How much charge puts SH¹⁶⁺'s 1sσ level at −112.5?

An electron in ℝ³ has H = −½Δ − λ(16/r_A + 1/r_B) in atomic units, with A and B fixed 0.1 apart. 1sσ is the lowest level with axial angular momentum 0. We enclose the coupling λ at which its energy is −112.5.

Bounds are rounded outwards (lower ones down, upper ones up), and the denominator ⟨P·WP⟩ is rounded down. Gaps come from the printed bounds.

Put ξ = (r_A+r_B)/0.1, η = (r_B−r_A)/0.1 and ψ = e^(−0.75ξ)P(ξ,η). Times 2r_Ar_B, the equation becomes LP = λWP, with W = 1.7ξ + 1.5η ≥ 0.2 and
LP = −(ξ²−1)(P_ξξ − 1.5P_ξ) − 2ξ(P_ξ − 0.75P) − (1−η²)(P_ηη − 0.5625P) + 2ηP_η.
L is symmetric for the weight e^(−1.5ξ), under which ξ and η are independent, with ⟨ξ⟩ = 5/3, ⟨ξ²⟩ = 29/9, ⟨η²⟩ = 1/3, ⟨η⁴⟩ = 1/5, ⟨η⁶⟩ = 1/7, ⟨η⁸⟩ = 1/9 and ⟨η¹⁰⟩ = 1/11.

λ is the lowest eigenvalue of this problem, and Temple's bound needs a floor ρ under the second. The values of 1/λ are the eigenvalues of the attraction relative to −½Δ + 112.5. For one charge Z they are (1/15)Z times 1 (once), 1/2, 1/3, …, from hydrogen's levels at m = 0. By Weyl's inequality, the sum's second is at most A's second plus B's first. So 1/λ₂ ≤ (16/15)(1/2) + (1/15)(1), and ρ = 5/3 will do. Adding the two top ones already gives λ ≥ 15/17.

L acts as
L(1) = 0.5625 + 1.5ξ − 0.5625η²,
L(η) = 2.5625η + 1.5ξη − 0.5625η³,
L(η²) = −2 + 6.5625η² + 1.5ξη² − 0.5625η⁴,
L(η³) = −6η + 12.5625η³ + 1.5ξη³ − 0.5625η⁵,
so P = 35 + 24η + 9η² + 2η³ has LP = 1.6875 + 52.5ξ + 49.5η + 36ξη + 39.375η² + 13.5ξη² + 11.625η³ + 3ξη³ − 5.0625η⁴ − 1.125η⁵ and WP = 59.5ξ + 52.5η + 40.8ξη + 36η² + 15.3ξη² + 13.5η³ + 3.4ξη³ + 3η⁴.
Then ⟨P·LP⟩/⟨P·WP⟩ ≈ 5180.671/5731.066, the mean, is between 0.90396 and 0.90397, so λ ≤ 0.90397. The residual f = LP − 0.9WP is
1.6875 − 1.05ξ + 2.25η − 0.72ξη + 6.975η² − 0.27ξη² − 0.525η³ − 0.06ξη³ − 7.7625η⁴ − 1.125η⁵.
Averaged over η, f² is about 7.188 − 6.352ξ + 1.497ξ², and its exact coefficients give ⟨f²⟩ ≤ 1.43. The variance is at most ⟨f²/W⟩/⟨P·WP⟩, and W ≥ 0.2 puts that under 1.43/(0.2×5731.066) ≤ 0.00125. Temple's bound, mean − variance/(ρ − mean), is λ ≥ 0.90396 − 0.00125/(5/3 − 0.90397) ≥ 0.9023.

Goerisch's device recovers what W ≥ 0.2 wastes: for any polynomial w, ⟨f²/W⟩ ≤ 2⟨fw⟩ − ⟨Ww²⟩ + ⟨(f−Ww)²⟩/0.2. From 7.15 at w = 0, the best w of degrees (0,1) in ξ and η gives 6.86 (λ ≥ 0.90239), (1,2) gives 3.28 (λ ≥ 0.90320), (1,4) gives 1.45 (λ ≥ 0.90362), (2,6) gives 0.791 (λ ≥ 0.90377) and (4,8) gives 0.584 (λ ≥ 0.90382).

At w = 0, dropping any term but the 35 from 35 + 24η + 9η² + 2η³ leaves only λ ≤ 1.01 without 24η, [0.531, 0.914] without 9η² and [0.881, 0.905] without 2η³.

Lehmann's method maximizes Temple's bound over all P of given degrees in ξ and η, still with ρ = 5/3. The small w has the same degrees as P, and the large w, which the gap refers to, one more in ξ and two more in η. Each row raises whichever degree turns out to help more.
degrees | λ ≥ (small w) | λ ≥ (large w) | λ ≤ | gap/λ | time
(0,0) | none | 0.646 | 1.015 | 41% | 2 ms
(0,1) | 0.737 | 0.883 | 0.912 | 3.2% | 3 ms
(0,2) | 0.8927 | 0.9022 | 0.9042 | 0.22% | 4 ms
(0,3) | 0.90267 | 0.90371 | 0.90396 | 0.028% | 6 ms
(1,3) | 0.903659 | 0.903849 | 0.903923 | 0.0082% | 20 ms
(1,4) | 0.903787 | 0.903884 | 0.903920 | 0.0040% | 20 ms
(2,4) | 0.9038902 | 0.9039092 | 0.9039172 | 0.00089% | 50 ms
(3,4) | 0.9039093 | 0.9039146 | 0.9039170 | 0.00027% | 0.1 s
(4,4) | 0.90391358 | 0.90391593 | 0.90391694 | 0.00011% | 0.2 s

By scaling, charges 16 and 1 at the distance 0.1λ have the energy (−112.5)/λ². By the virial theorem, distance times energy falls as they part, so SH¹⁶⁺ at 0.1 has 1sσ below (−112.5)/0.903917 ≤ −124.4.